Diffusion coefficient of a generalized exclusion process with up to 3 particles a site

Each site of an infinite chain holds 0 to 3 particles. Strings of adjacent sites change at these rates:
10 ⇌ 01: 4 both ways
11 ⇌ 02: 1 both ways
12 ⇌ 03: 6 forward, 3 back
20 ⇌ 11: 1 both ways
21 ⇌ 12: 1 both ways
22 ⇌ 13: 8 forward, 4 back
30 ⇌ 21: 3 forward, 6 back
31 ⇌ 22: 4 forward, 8 back
32 ⇌ 23: 2 both ways
In equilibrium the sites are independent, and 0, 1, 2, 3 have probabilities 1/2, 1/4, 1/8, 1/8. Particles are conserved, so there is no gap: if nothing else is conserved, hydrodynamics predicts that a wave of small wave number k relaxes at the rate Dk². Bound the Green–Kubo coefficient D.

Bounds are rounded outwards (lower ones down, upper ones up). Percentages come from the printed bounds, and the one after “at least” is rounded down.

The density is 7/8, and the particle number's variance per site is χ = 71/64. By the Varadhan–Spohn formula, Dχ is the infimum of ΣPc(d + δG)². The sum is over the forward moves, of probability P, rate c and particle displacement d, and δG is the change in any weighted count G of local patterns. G = 0 gives Dχ ≤ (1/8)(4) + (1/16) + (1/32)(6) + (1/16) + (1/32) + (1/64)(8) + (1/16)(3) + (1/32)(4) + (1/64)(2) = 21/16, so D ≤ 84/71.

Upper bounds. Let N count a pattern, with * for any site. Scaling one count optimally removes b²/A, where b = ΣPc·d·δG and A = ΣPc·δG². For G = N(13) − N(31), the flux Pc splits by (d, δG) as (1, −2): 5/2048, (1, −1): 125/1024, (1, 0): 1757/2048, (1, 1): 165/512, (1, 2): 1/128. The distinct gains from a pattern of up to 2 sites that contains no 0, alone or less its mirror image:
G | b | A | D ≤
N(12) | −15/256 | 235/512 | 1.177
N(13) | 27/256 | 21/64 | 1.153
N(23) | −7/256 | 129/1024 | 1.178
N(12) − N(21) | −15/128 | 657/1024 | 1.164
N(13) − N(31) | 27/128 | 497/1024 | 1.101
N(23) − N(32) | −7/128 | 285/1024 | 1.174
Together, N(13) − N(31) and N(12) − N(21) have A = [[497,−153], [−153,657]]/1024 and b = (27/128, −15/128). The weights −A⁻¹b = (−0.408, 0.0877) remove b·A⁻¹b, and give D ≤ 1.097.

Lower bounds. Take other reversible rates a, of either sign, on the same moves, such that forward minus backward rates in a window equal h(window less its last site) − h(window less its first). Then ΣPa·δG = 0 for every G, and Cauchy–Schwarz gives Dχ ≥ (ΣPad)²/Σ(Pa²/c).
With each rule padded to 2 sites, take a = 5 for 10→01, 1 for 11→02, 8 for 12→03, 1 for 20→11, 4 for 21→12, −2 for 22→13, 4 for 30→21, −1 for 31→22, 3 for 32→23. Then h = 5[1] + [2] + 4[3], where brackets test a pattern. So Dχ ≥ (87/64)²/(829/384), and D ≥ 0.7715.

Optimizing over all patterns, or all such rates, within a window:
sites | independent choices of a | D ≥ | D ≤ | seconds
2 | 3 | 0.7716 | 1.096 | <0.01
3 | 3 | 0.7716 | 1.084 | 0.07
4 | 24 | 1.040 | 1.082 | 1
5 | 78 | 1.050 | – | 2

So 1.050 ≤ D ≤ 1.082, a width of 3.0% of the upper bound. The uncorrelated estimate G = 0 is too high by at least 9.3%. With the same rates at other densities (a on 4 sites, G on 3):
density | bound from G = 0 | D ≥ | D ≤
183/3088 | 3.240 | 3.236 | 3.237
27/130 | 2.137 | 2.106 | 2.113
105/46 | 1.272 | 1.092 | 1.137
2367/832 | 1.728 | 1.658 | 1.664